Binary alloy on the bcc lattice, with V₁, W₁ and W₂

The infinite bcc lattice consists of the integer points (x, y, z) with all three coordinates even or all odd, with metric R² = x² + y² + z². Each site has an occupation n = 0 or 1, and H = Σ V nᵢnⱼ + Σ W nᵢnⱼnₖ, counting each pair once, with couplings labelled by symmetry class. A solute atom has n = 1, and a host atom n = 0. W₁ acts on every image of the triangle (0,0,0), (2,0,0), (1,1,1) (12 per site). W₂ acts on every image of the triangle (0,0,0), (2,2,0), (1,1,1) (12 per site).

class | R² | example | pairs per site
1 | 3 | (0,0,0) to (1,1,1) | 4

Bound the least energy per site E₀ at each concentration θ from 0 to 1, for (V₁, W₁, W₂) = (5, 1, −1), (5, 2, −2), (20, −3, 3), (12, −1, −2) and (10, 1, 4).

With spatial averages θ = ⟨n⟩, P = ⟨nᵢnⱼ⟩ and T = ⟨nᵢnⱼnₖ⟩, the energy per site is E = 4V₁P₁ + 12W₁T₁ + 12W₂T₂. An inequality that holds in every state of a small cluster can be averaged over all the cluster's symmetry images. That makes it a linear constraint on these moments in any configuration, periodic or not. Below, a, b, c, … are the values on a cluster's sites, in order, and brackets give the classes of their pairs. Coexisting domains of two structures attain the chord between their points (θ, E). Kanamori's method proves a chord to be E₀ by writing E minus the chord as a sum of nonnegative terms.

For (5, 1, −1), E = 20P₁ + 12T₁ − 12T₂. A search of periodic cells suggests these structures, with moments (θ, P₁, T₁, T₂):
I: the pure host; (0, 0, 0, 0); E = 0
II: solute atoms only where x ≡ 0 mod 2 (2-site cell, B2 order); (1/2, 0, 0, 0); E = 0
III: host atoms only where x + y + z ≡ 0 mod 4 (4-site cell, D0₃ order); (3/4, 1/2, 1/4, 1/2); E = 7
IV: the pure solute; (1, 1, 1, 1); E = 20

On the triangle a (0,0,0), b (2,2,0), c (1,1,1) [ac, bc in class 1; abc in T₂], ⟨ac(1−b) + bc(1−a)⟩ = 2P₁ − 2T₂, so L₁ = P₁ − T₂ ≥ 0.
Chord I–II is exact, as E = 12L₁ + 8P₁ + 12T₁ ≥ 0.
On (0,0,0), (1,1,1) [in class 1], L₂ = ⟨(1−a)(1−b)⟩ = 1 − 2θ + P₁ ≥ 0.
On the tetrahedron a (0,0,0), b (2,0,0), c (1,−1,1), d (1,1,1), add these lines, whose means follow the arrows:
  −(a + b + c + d) → −4θ
  abc + abd + acd + bcd → 4T₁
Over 2⁴ states the least sum is −2, so L₃ = 1 − 2θ + 2T₁ ≥ 0.
Chord II–III is exact, as E − (28θ − 14) = 12L₁ + 8L₂ + 6L₃ ≥ 0.
On (0,0,0), (2,0,0), (1,1,1) [ac, bc in class 1; abc in T₁], L₄ = ⟨c(1−a)(1−b)⟩ = θ − 2P₁ + T₁ ≥ 0.
Chord III–IV is exact, as E − (52θ − 32) = 12L₁ + 32L₂ + 12L₄ ≥ 0.

The formation energies E − 20θ are −10 (II) and −8 (III). A linear program at fixed θ also bounds E₀, starting from the range that the one-site moment leaves each term alone (Fréchet's inequalities). The table gives its bound at the θ of II and III as larger clusters are admitted, and the worst gap there, relative to the 5 by which II beats a random arrangement with the same θ, which has E = 5.

θ | 1/2 | 3/4 | gap
each term alone (Fréchet) | −6 | 4 | 120%
plus L on ≤ 3 sites | 0 | 7 | 0
plus L on ≤ 4 sites | 0 | 7 | 0

For (5, 2, −2), E = 20P₁ + 24T₁ − 24T₂. The candidates are:
I: θ = 0, E = 0
V: solute atoms only where x + y + z ≡ 0, 1 mod 4 (4-site cell, B32 order); (1/2, 1/4, 0, 1/4); E = −1
III: θ = 3/4, E = 4
IV: θ = 1, E = 20

Chord I–V is exact, as E + 2θ = 24L₁ + 2L₄ + 22T₁ ≥ 0.
Chord V–III is exact, as E − (20θ − 11) = 24L₁ + 11L₃ + 2L₄ ≥ 0.
Chord III–IV is exact, as E − (64θ − 44) = 24L₁ + 44L₂ + 24L₄ ≥ 0.
The formation energies E − 20θ are −11 (V) and −11 (III). At θ = 3/4 the linear program's bound, with Fréchet's inequalities always kept, drops from 4 to −2 without L₁ and 3 without L₄. No other single L matters there.

For (20, −3, 3), E = 80P₁ − 36T₁ + 36T₂. The candidates are:
I: θ = 0, E = 0
II: θ = 1/2, E = 0
VI: host atoms only where z ≡ 0 mod 3 (3-site cell, C11b order); (2/3, 1/3, 2/9, 1/9); E = 68/3
IV: θ = 1, E = 80

On a (1,1,−1), b (0,0,0), c (2,0,0), d (0,2,0), e (1,1,1) [ab, be in class 1; abc, abd, bce, bde in T₁; acd, cde in T₂], ⟨be(1−c)(1−d) + cde(1−b) + ab(1−c)(1−d) + acd(1−b)⟩ = 2P₁ − 4T₁ + 2T₂, so L₅ = P₁ − 2T₁ + T₂ ≥ 0.
Chord I–II is exact, as E = 18L₅ + 62P₁ + 18T₂ ≥ 0.
On the rhombus a (1,−1,−1), b (0,0,0), c (2,0,0), d (1,1,1), add:
  −(a + b + c + d) → −4θ
  abc + bcd → 2T₁
  abd + acd → 2T₂
Over 2⁴ states the least sum is −2, so L₆ = 1 − 2θ + T₁ + T₂ ≥ 0.
Chord II–VI is exact, as E − (136θ − 68) = 56L₂ + 24L₅ + 12L₆ ≥ 0.
On a (0,0,0), b (2,0,0), c (0,2,0), d (1,1,1), e (0,0,2), add:
  d → θ
  2ad − (bd + cd + de) → −P₁
  −(abd + acd + ade) → −3T₁
  bcd + bde + cde → 3T₂
Over 2⁵ states the least sum is 0, so L₇ = θ − P₁ − 3T₁ + 3T₂ ≥ 0.
Chord VI–IV is exact, as E − (172θ − 92) = 92L₂ + 12L₇ ≥ 0.
The formation energies E − 80θ are −40 (II) and −92/3 (VI). At θ = 1/2 the linear program's bound drops from 0 to −6 without L₅. No other single L matters there.

For (12, −1, −2), E = 48P₁ − 12T₁ − 24T₂. The candidates are:
I: θ = 0, E = 0
II: θ = 1/2, E = 0
IV: θ = 1, E = 12

Chord I–II is exact, as E = 30L₁ + 6L₅ + 12P₁ ≥ 0.
Chord II–IV is exact, as E − (24θ − 12) = 30L₁ + 12L₂ + 6L₅ ≥ 0.
At θ = 1/2 the linear program's bound drops from 0 to −15 without L₁ and −2 without L₅. No other single L matters there.

For (10, 1, 4), E = 40P₁ + 12T₁ + 48T₂. The candidates are:
I: θ = 0, E = 0
II: θ = 1/2, E = 0
VI: θ = 2/3, E = 64/3
VII: host atoms only where 3x − z ≡ 0 mod 8 (4-site cell, space group Immm); (3/4, 1/2, 1/3, 7/24); E = 38
VIII: host atoms only where 2x + z ≡ 0 mod 5 (5-site cell, space group I4/m); (4/5, 3/5, 7/15, 2/5); E = 244/5
IX: host atoms only at (0,0,0), with periods (2,2,2), (2,−2,2), (−2,2,2) (8-site cell, space group Im-3m); (7/8, 3/4, 5/8, 5/8); E = 135/2
IV: θ = 1, E = 100

Chord I–II is exact, as E = 40P₁ + 12T₁ + 48T₂ ≥ 0.
Chord II–VI is exact, as E − (128θ − 64) = 28L₂ + 12L₅ + 36L₆ ≥ 0.
On the centred tetrahedron a (0,0,0), b (2,2,0), c (1,1,1), d (2,0,2), e (0,2,2), add:
  3c → 3θ
  −2(ac + bc + cd + ce) → −8P₁
  abc + acd + ace + bcd + bce + cde → 6T₂
Over 2⁵ states the least sum is 0, so L₈ = 3θ − 8P₁ + 6T₂ ≥ 0.
On a (−1,−1,−1), b (1,1,−1), c (0,0,0), d (2,0,0), e (0,2,0), f (1,−1,1), g (−1,1,1), k (1,1,1), l (0,0,2), m (2,2,2), add:
  −3(b + d + e + f + g + l) → −18θ
  −(bd + be + df + eg + fl + gl) − 4(bc + cf + cg + dk + ek + kl) − 6(ac + km) → −42P₁
  bcd + bce + bck + bdk + bek + cdf + cdk + ceg + cek + cfk + cfl + cgk + cgl + ckl + dfk + egk + fkl + gkl → 18T₁
  3(abc + acf + acg + dkm + ekm + klm) + 2(bcf + bcg + cfg + dek + dkl + ekl) + bde + bdf + beg + dfl + egl + fgl → 36T₂
Over 2¹⁰ states the least sum is −18, so L₉ = 3 − 3θ − 7P₁ + 3T₁ + 6T₂ ≥ 0.
Chord VI–VII is exact, as E − (200θ − 112) = 100L₂ + 4L₈ + 4L₉ ≥ 0.
On a (1,1,−1), b (0,0,0), c (2,0,0), d (0,2,0), e (2,2,0), f (1,−1,1), g (−1,1,1), k (1,1,1), l (3,1,1), m (1,3,1), o (0,0,2), p (2,0,2), r (0,2,2), s (2,2,2), t (1,1,3), add:
  −(b + d) − 2(f + m) − 4(l + t) − 5(p + s) → −24θ
  −2(bf + bk + dk + dm) − 3(ac + ae + cl + el + go + gr + ot + rt) − 4(ab + ad + bg + cf + ck + dg + ek + em + fo + ko + kp + kr + ks + mr) → −88P₁
  2(bck + bko + ckp + dek + dkr + eks + kop + kps + krs) + abd + abk + ace + adk + bdg + bgk + cek + cfk + ckl + dgk + ekl + ekm + fko + gor + kmr + kor + kot + krt → 36T₁
  2(abe + acd + bfp + bgr + cfl + cfo + dgo + dms + elm + emr + fot + mrt) + abf + abg + acf + acl + adg + adm + ael + aem + bfg + cks + cls + dgm + ekp + elp + fgo + gmr + got + grt + kos + kpr + lpt + lst + ost + prt → 48T₂
Over 2¹⁵ states the least sum is −36, so L₁₀ = 9 − 6θ − 22P₁ + 9T₁ + 12T₂ ≥ 0.
Chord VII–VIII is exact, as E − (216θ − 124) = 112L₂ + (16/3)L₈ + (4/3)L₁₀ ≥ 0.
On the sites of L₁, L₁₁ = ⟨c(1−a)(1−b)⟩ = θ − 2P₁ + T₂ ≥ 0.
On a cluster of 15 sites, optimized weights (not listed), checked on all 2¹⁵ states, give L₁₂ = 9 − 3θ − 26P₁ + 9T₁ + 12T₂ ≥ 0.
Chord VIII–IX is exact, as E − ((748/3)θ − 452/3) = (416/3)L₂ + 32L₁₁ + (4/3)L₁₂ ≥ 0.
Chord IX–IV is exact, as E − (260θ − 160) = 160L₂ + 12L₄ + 48L₁₁ ≥ 0.
The formation energies E − 100θ are −50 (II), −136/3 (VI), −37 (VII), −156/5 (VIII) and −20 (IX).

The searches whose results were kept took 5 s.